Two fermions and an impurity in a one-dimensional trap

Two identical fermions A of mass 1 and an atom B of mass 2 move on a continuous line, each in a harmonic trap with ħ = ω = 1. Pairs repel by gδ(x − x′), with g(AB) = 1. E is the third level of even parity of the internal motion, without the centre of mass's ½.

Bounds are rounded outwards (lower ones down, upper ones up). Gaps come from the printed numbers.

In mass-scaled coordinates this is a plane oscillator, where a pair of reduced mass μ makes a δ line of strength γ = g√μ: 1√(2/3) = 0.81650 for AB. Each ordering fills a wedge of angle φ, with cos²φ = (1/2) × (2/3)/1² = 1/3 (54.736°) for AAB and cos²φ = (2/3) × (2/3)/2² = 1/9 (70.529°) for ABA. Free levels are 3, 5, 5, 7, 7, 7, 9, 9, …, and hard cores on all three pairs give 3 + 180°/54.736° in AAB, so 5 ≤ E ≤ 6.289.

In the free states with (3, 1) and (1, 3) quanta along and across AA, √π V = 2 × 0.81650 × [[26/81, 16/81], [16/81, 41/81]] ≈ [[0.524, 0.323], [0.323, 0.827]], with eigenvalues 0.319 and 1.032, so first order estimates 5 + 1.032/√π = 5.582.

Weinstein weakens each line by letting it act on only n Hermite modes. With G their free resolvent, each negative eigenvalue of 1/γ + G(ε) is a level lifted above ε. Take ε = 5.14 and the mode exp(−x²/2), which leaves 4.64 for the motion across. On one line G = Γ(−2.07)/2Γ(−1.57) = −1.4644. Between lines √π G = Σⱼ C(2j, j) 4⁻ʲ cos²ʲφ/(2j + 1 − ε):
AB and the other AB: −1/4.14 − (1/18)/2.14 − (1/216)/0.14 + (5/11664)/1.86 + 4.17×10⁻⁵/3.86 + …, so the whole series gives G = −0.1694.
On the normalized difference of the AB modes, 1/γ + G = 1.2247 − 1.4644 + 0.1694 ≈ −0.070. Of three free levels under 5.14, two can stay, so E ≥ 5.14. At 5.19, 0.329 lifts zero of three, too few.

Rayleigh–Ritz with polynomials in each wedge's polar coordinates gives upper bounds. Gaps are relative to the shift from 5, about 0.442.
n | trial functions | lower | upper | gap | time
1 | hard cores | 5.14 | 6.29 | 260% | 40 ms
2 | hard cores | 5.20 | 6.29 | 247% | 50 ms
4 | 36 | 5.4423 | 5.4434 | 0.25% | 60 ms
8 | 78 | 5.4423931 | 5.4423943 | 0.00027% | 70 ms
16 | 170 | 5.44239412 | 5.44239419 | 1.6×10⁻⁵% | 0.11 s
So 5.44239412 ≤ E ≤ 5.44239419.

The same methods enclose the other low levels of this symmetry.
level | free | bounds (lower at n = 8) | all cores hard
lowest | 3 | [3.465671, 3.465672] | 1 + 180°/54.736° ≈ 4.289 in AAB
second | 5 | [5.183325, 5.183326] | 1 + 360°/70.529° ≈ 6.104 in ABA
fourth | 7 | [7.096118, 7.096119] | 1 + 360°/54.736° ≈ 7.577 in AAB
fifth | 7 | [7.168343, 7.168344] | 3 + 360°/70.529° ≈ 8.104 in ABA
sixth | 7 | [7.423933, 7.423937] | 5 + 180°/54.736° ≈ 8.289 in AAB

Scaling all couplings:
g(AB) | lower at n = 16 | upper
0.1 | 5.0565792 | 5.0565793
0.5 | 5.2530179 | 5.2530180
2 | 5.6921263 | 5.6921266
10 | 6.1358312 | 6.1358322